Sum-rule bounds on the polarizability of GeSe

GeSe has a bond of 2.16 Å, with z pointing from Ge to Se. Ĥ is the Coulomb Hamiltonian of 8 electrons (58 more are frozen) in 8 orbitals: 14σ² 15σ² 7π⁴ of Hartree–Fock (RHF) in aug-cc-pVDZ, and the 4 virtual combinations spanning their coupled response to an electric field along z. Its rounded integrals define a finite-basis problem, not the continuum one. Energies are in Eh, with totals counted from E(RHF) = −4475.193 Eh. The Fock levels are 14σ −0.584 (64% on Ge), 15σ −0.371 (55% on Ge), 7π −0.354 (80% on Se), v₁ 0.032, v₂ 0.120 and v₃ 0.309. Percentages are uncertified weights of orbitals on atoms and, below, of vectors in excitations i → a of the RHF determinant (only the largest are listed).

ψ is the lowest of 492 ¹A₁ states (in C₂v). An excited state n, at ω above it, has strength s = |⟨n|Z|ψ⟩|², where Z sums the electrons' coordinates. Bound α_zz = 2Σs/ω in atomic units, from the sums m_k = Σsωᵏ, which are expectation values in ψ, and a sharp floor under ω. Bounds are rounded outwards. Widths are taken from the printed bounds; other table entries, intermediate steps and diagnostics use unrounded values.

Z takes ψ into 491 excited ¹A₁ states, as 46% 15σ → v₂ and 46% 7π → v₁. The lowest (95% 7π → v₁) has ω ≥ Δ = 0.175. Both ψ and Δ come from an untimed diagonalization, and are then verified. The sums are m₀ = 13.6608, m₁ = 4.40432, m₂ = 1.47121 and m₃ = 0.532173. Putting every ω at Δ gives Unsöld's α_zz ≤ 2m₀/Δ = 27.322/0.175 ≈ 157. The mean is a₁ = m₁/m₀ = 0.32241, so by convexity α_zz ≥ 27.322/0.32241 ≈ 84.7. With the variance b₁² = m₂/m₀ − a₁² ≈ 0.00375, the worst case is a 2×2 matrix with elements a₁, b₁ and a* that has one level at Δ. That needs a* = 0.175 + 0.00375/(0.32241 − 0.175) ≈ 0.2004, so α_zz ≤ 27.322/(0.32241 − 0.00375/0.2004) ≈ 90.0. From m₃ the true element is a₂ ≈ 0.8067, and 27.322/(0.32241 − 0.00375/0.8067) ≈ 85.9 is a lower bound again. In general the sums through m_2k fix k Lanczos steps, and α_zz = 2m₀/(a₁ − b₁²/(a₂ − b₂²/…)). As the derivatives of 1/ω alternate in sign, this is too low when cut off after a_k (Gauss), and too high when closed by the a* that puts a pole at Δ (Radau):
k | a_k | b_k | a* | α_zz ≥ | ≤ | width/middle
1 | 0.3224 | 0.06124 | 0.2004 | 84.7 | 90.0 | 6.1%
2 | 0.8067 | 0.3925 | 0.4291 | 85.9 | 87.1 | 1.4%
3 | 1.214 | 0.5831 | 0.6082 | 86.21 | 86.51 | 0.35%
4 | 1.284 | 0.6490 | 0.7981 | 86.30 | 86.41 | 0.13%
5 | 1.484 | 0.6678 | 0.8251 | 86.335 | 86.374 | 0.045%
6 | 1.706 | 0.7827 | 0.8706 | 86.347 | 86.362 | 0.017%

The 6 steps take 0.7 ms. At k = 2, Gauss puts the rounded strengths 13.45 at 0.315 and 0.21 at 0.814, and Radau 0.66 at 0.175, 12.93 at 0.326 and 0.07 at 1.057. The uncertified spectrum's main lines are 0.826 at 0.239 (69% 7π → v₁), 12.3 at 0.318 (69% 15σ → v₂) and 0.150 at 0.499 (43% 14σ → v₂). Radau's pole at Δ gives 8.7% of its bound, but that level is dark. The upper side has 64% of the unrounded slack. The oscillator strengths sum to 2m₁ = 8.81, against 8 active electrons, and Kirkwood's continuum formula 4m₀²/8 = 93.31 is no lower bound here: it exceeds the upper one.

For comparison, coupled Hartree–Fock with all electrons and all of aug-cc-pVDZ gives α_zz = 84.4 (uncertified). At a frequency ν < 0.175, 2/ω becomes 1/(ω − ν) + 1/(ω + ν). At k = 6, the ν² coefficient of α_zz lies in [893.6, 898.5], and α_zz(ν) in:
ν | k = 1 | k = 2 | k = 6
0.052 | [87.0, 93.8] | [88.3, 89.9] | [88.836, 88.868]
0.1 | [93.7, 107.2] | [95.5, 99.0] | [96.36, 96.52]
0.16 | [112, 226] | [115, 151] | [118.1, 122.1]

Changing Ge–Se from 2.16 Å, with new orbitals:
Ge–Se | Δ | m₀ | a₁ | b₁ | α_zz at k = 1 | at k = 6
1.90 Å | 0.217 | 12.23 | 0.3447 | 0.0584 | [70.9, 74.0] | [72.0049, 72.0060]
2.50 Å | 0.137 | 15.62 | 0.2945 | 0.0651 | [106, 117] | [108.928, 108.983]

So α_zz rises at each step from 1.90 Å to 2.50 Å.